Diffusion coefficient of an exclusion process whose hops depend on four neighbours

Each site of an infinite chain is empty (0) or holds a particle (1). Strings of adjacent sites change at these rates:
001000 ⇌ 000100: 2 both ways
001001 ⇌ 000101: 1 both ways
001010 ⇌ 000110: 1 both ways
001011 ⇌ 000111: 1 both ways
011000 ⇌ 010100: 1 both ways
011001 ⇌ 010101: 1 both ways
011010 ⇌ 010110: 1 both ways
011011 ⇌ 010111: 2 both ways
101000 ⇌ 100100: 1 both ways
101010 ⇌ 100110: 1 both ways
101011 ⇌ 100111: 1 both ways
111000 ⇌ 110100: 1 both ways
111001 ⇌ 110101: 1 both ways
111010 ⇌ 110110: 2 both ways
111011 ⇌ 110111: 5 both ways
In equilibrium the sites are independent, and 0, 1 have probabilities 2/3, 1/3. Particles are conserved, so there is no gap: if nothing else is conserved, hydrodynamics predicts that a wave of small wave number k relaxes at the rate Dk². Bound the Green–Kubo coefficient D.

Bounds are rounded outwards (lower ones down, upper ones up). Percentages come from the printed bounds, and the one after “at least” is rounded down.

The density is 1/3, and the particle number's variance per site is χ = 2/9. By the Varadhan–Spohn formula, Dχ is the infimum of ΣPc(d + δG)². The sum is over the forward moves, of probability P, rate c and particle displacement d, and δG is the change in any weighted count G of local patterns. G = 0 gives Dχ ≤ (32/729)(2) + (16/729) + (16/729) + (8/729) + (16/729) + (8/729) + (8/729) + (4/729)(2) + (16/729) + (8/729) + (4/729) + (8/729) + (4/729) + (4/729)(2) + (2/729)(5) = 202/729, so D ≤ 101/81.

Upper bounds. Let N count a pattern, with * for any site. Scaling one count optimally removes b²/A, where b = ΣPc·d·δG and A = ΣPc·δG². For G = N(1**11) − N(11**1), the flux Pc, in units of 1/59049, splits by (d, δG) as (1, −2): 32, (1, −1): 2192, (1, 0): 10522, (1, 1): 3392, (1, 2): 224. The distinct gains from a pattern of up to 5 sites that contains no 0, alone or less its mirror image:
G | b | A | D ≤
N(1**11) | 88/6561 | 0.09470 | 1.239
N(1*111) | 40/6561 | 656/19683 | 1.242
N(1**11) − N(11**1) | 176/6561 | 0.1119 | 1.218
N(1*111) − N(111*1) | 80/6561 | 0.05284 | 1.235
Together, N(1**11) − N(11**1) and N(1*111) − N(111*1) have A = [[6608,2384], [2384,3120]]/59049 and b = (176/6561, 80/6561). The weights −A⁻¹b = (−0.216, −0.0657) remove b·A⁻¹b, and give D ≤ 1.218.

Lower bounds. Take other reversible rates a, of either sign, on the same moves, such that forward minus backward rates in a window equal h(window less its last site) − h(window less its first). Then ΣPa·δG = 0 for every G, and Cauchy–Schwarz gives Dχ ≥ (ΣPad)²/Σ(Pa²/c).
With each rule padded to 6 sites, take a = 12 for 001000→000100, 6 for 001001→000101, 8 for 001010→000110, 9 for 001011→000111, 8 for 011000→010100, 2 for 011001→010101, 11 for 011010→010110, 12 for 011011→010111, 6 for 101000→100100, 2 for 101010→100110, 3 for 101011→100111, 9 for 111000→110100, 3 for 111001→110101, 12 for 111010→110110, 13 for 111011→110111. Then h = 12[**1**] − 6[**1*1] − 4[**11*] + 7[**111] + 6[*1**1] − 2[*1*1*] − 7[*1*11] − 4[*11**] + 7[*111*] + 6[1**1*] − 6[1*1**] − 7[11*1*] + 7[111**], where brackets test a pattern. So Dχ ≥ (46/27)²/(11.73), and D ≥ 1.113.

Optimizing over all patterns, or all such rates, within a window:
sites | independent choices of a | D ≥ | D ≤ | seconds
2 | – | – | 1.247 | <0.01
3 | – | – | 1.247 | <0.01
4 | – | – | 1.247 | <0.01
5 | – | – | 1.218 | 0.01
6 | 3 | 1.114 | 1.2118 | 0.05
7 | – | – | 1.2102 | 0.2
8 | 7 | 1.171 | 1.2095 | 0.8
10 | 25 | 1.2021 | – | 2

So 1.2021 ≤ D ≤ 1.2095, a width of 0.61% of the upper bound. The uncorrelated estimate G = 0 is too high by at least 3.0%. With the same rates at other densities (a on 8 sites, G on 7):
density | bound from G = 0 | D ≥ | D ≤
1/19 | 1.804 | 1.798 | 1.802
1/7 | 1.532 | 1.507 | 1.523
3/5 | 1.660 | 1.509 | 1.572
9/11 | 2.971 | 2.837 | 2.906